Error bounds on the electron repulsion of vinylene carbonate

Vinylene carbonate, C₃H₂O₃, is the planar ring O–C(O)–O–CH–CH, numbered 1 to 5 in that order, with O6 on C2. The ring atoms lie on a circle in the yz plane, with z pointing from its centre to C2 and numbers increasing from +z towards +y, and outside bonds are radial. Its bonds, and their symmetric copies, are O1–C2 = 1.37, O3–C4 = 1.36, C4–C5 = 1.35, C2–O6 = 1.19 and C–H = 1.09 Å. Ĥ is the Coulomb Hamiltonian of 8 π electrons (36 more are frozen) in 6 orbitals: π₁² π₂² π₃² π₄² of Hartree–Fock (RHF) in cc-pVDZ, and the 2 virtual π combinations closest to the STO-3G space. Its rounded integrals define a finite-basis problem, not the continuum one. Energies are in mEh, with totals counted from E(RHF) = −339.356 Eh. The Fock levels are π₁ −727 (28% each on O1 and O3), π₂ −592 (46% each on O1 and O3), π₃ −533 (57% on O6), π₄ −362 (33% each on C4 and C5), π₅ 250 (46% each on C4 and C5) and π₆ 259 (60% on C2). Percentages are uncertified weights of orbitals on atoms and, below, of vectors in excitations i → a of the RHF determinant (only the largest are listed).

ψ is the lowest of 57 ¹A₁ states (in C₂v), and A is the electron repulsion, Σ1/r_ij over pairs of the 8 active electrons (in Eh). Operators are projected on these states. Atomic orbitals are the valence STO-3G functions, projected on the active orbitals and Löwdin-orthogonalized. Enclose ⟨A⟩ in ψ from the means E, a and standard deviations σ, Δ of Ĥ, A in trial states φ: the normalized Møller–Plesset wavefunctions through a given order. A sharp floor under the second level may be used. Bounds are rounded outwards. Widths are taken from the printed bounds; other table entries, intermediate steps and diagnostics use unrounded values.

As an exception, ratios quoted in the text come from the printed numbers. Bounds on sin θ are rounded up, and the worst-case cos θ down.

On the ¹A₁ states, verified factorizations give A₋ = 7.98 ≤ A ≤ A₊ = 10.17. The determinant's Δ² = 0.323² is 37% π₃ → π₆, 16% π₂ → π₅ and 11% π₄² → π₅², and its σ² = 214² is 25% π₄² → π₅², 24% π₃² → π₆² and 8.5% π₃ π₄ → π₅². The second ¹A₁ level (87% π₄ → π₆), rounded down, is β = 345. A verified Cholesky factorization of Ĥ − β plus a rank-one term proves that only ψ lies below it (this step needs the whole matrix, and is not timed below).

Write ψ = φ cos θ + χ sin θ, with χ ⊥ φ. Any admixture of levels above β adds to the spread of φ's energy, so (Temple, Eckart) tan θ ≤ σ/(β − E), which for order 1 is 83.07/(345 + 41.2): at worst, sin θ = 0.2103 and cos θ = 0.9776. If B ⪰ 0 has mean b in φ, Cauchy–Schwarz gives ⟨B⟩ ≥ ⟨ψ|B|φ⟩²/b ≥ (b cos θ − Δ sin θ)²/b for a positive bracket (Weinhold). Here a = 8.397 and Δ = 0.2630. For B = A − 7.98 the bracket is 0.417×0.9776 − 0.2630×0.2103 = 0.352, so ⟨A⟩ ≥ 7.98 + 0.352²/0.417 ≈ 8.27. For B = 10.17 − A the bracket is 1.773×0.9776 − 0.2630×0.2103 = 1.678, so ⟨A⟩ ≤ 10.17 − 1.678²/1.773 ≈ 8.59.

The same steps for each trial state, with the milliseconds taken to find it, give:
φ | dimension | ms | E | σ | a | Δ | sin θ ≤ | lower | upper
RHF | 1 | <0.1 | 0.0 | 214 | 8.449 | 0.323 | 0.527 | 8.09 | 9.20
order 1 | 25 | 0.2 | −41.2 | 83.1 | 8.397 | 0.263 | 0.211 | 8.27 | 8.59
order 2 | 57 | 0.3 | −48.0 | 37.2 | 8.387 | 0.250 | 0.0944 | 8.33 | 8.45
order 3 | 57 | 0.3 | −49.3 | 17.8 | 8.385 | 0.247 | 0.0451 | 8.362 | 8.411
order 4 | 57 | 0.4 | −49.6 | 8.72 | 8.385 | 0.245 | 0.0221 | 8.373 | 8.397
order 6 | 57 | 0.5 | −49.7 | 2.06 | 8.3849 | 0.244 | 0.00523 | 8.3823 | 8.3875
order 8 | 57 | 0.6 | −49.7 | 0.434 | 8.3851 | 0.244 | 0.00111 | 8.3845 | 8.3856

The RHF value, 8.44932, is first excluded by order 3, and order 8 proves that correlation in this space lowers ⟨A⟩ by 0.0637 to 0.0649 Eh. The width at order 8 is 1.7% of 0.0642, the distance from RHF's 8.4493 to the uncertified true 8.3851.

Diagonalization (uncertified) gives E₀ = −49.70 and ⟨A⟩ = 8.38511, and locates the slack. For some of the trial states, the table compares the bound on sin θ that an exact E₀ would allow with the true value, and then shows what the error χ is made of and how much it changes ⟨A⟩:
φ | E − E₀ | Eckart's √((E − E₀)/(β − E₀)) | true sin θ | χ | unsigned cosine of χ and (A − a)φ | linear term, sin 2θ ⟨χ, Aφ⟩ | ⟨A⟩ − a
order 1 | 8.5 | 0.15 | 0.11 | 78% doubles | 0.27 | −0.015 | −0.012
order 2 | 1.7 | 0.067 | 0.050 | 63% doubles | 0.10 | −0.0026 | −0.0020
order 3 | 0.37 | 0.031 | 0.023 | 52% doubles | 0.0014 | −1.6×10⁻⁵ | 9.2×10⁻⁵
order 4 | 0.081 | 0.015 | 0.010 | 41% doubles | 0.077 | 0.00039 | 0.00042
order 6 | 0.0039 | 0.0032 | 0.0021 | 27% quadruples | 0.20 | 0.00021 | 0.00021

At order 2, the bound on sin θ is 1.9 times the truth: it allows for an error only 395 above E₀, while the root-mean-square excitation is 752. For order 2, (A − a)φ is 69% singles and χ mainly doubles, and taking the two as parallel overstates the linear term 10-fold.

With order 8's sin θ ≤ 0.00111, other observables are bounded too:
observable | range | RHF | a | Δ | lower | upper
double occupancy of C2, n↑n↓ in its atomic π orbital | [0, 1] | 0.1588 | 0.1385 | 0.345 | 0.1377 | 0.1393
dipole moment μ_z, Σqz over all charges q, about the centre of nuclear charge (in D) | [−28.1, 24.1] | −4.994 | −4.666 | 4.36 | −4.676 | −4.656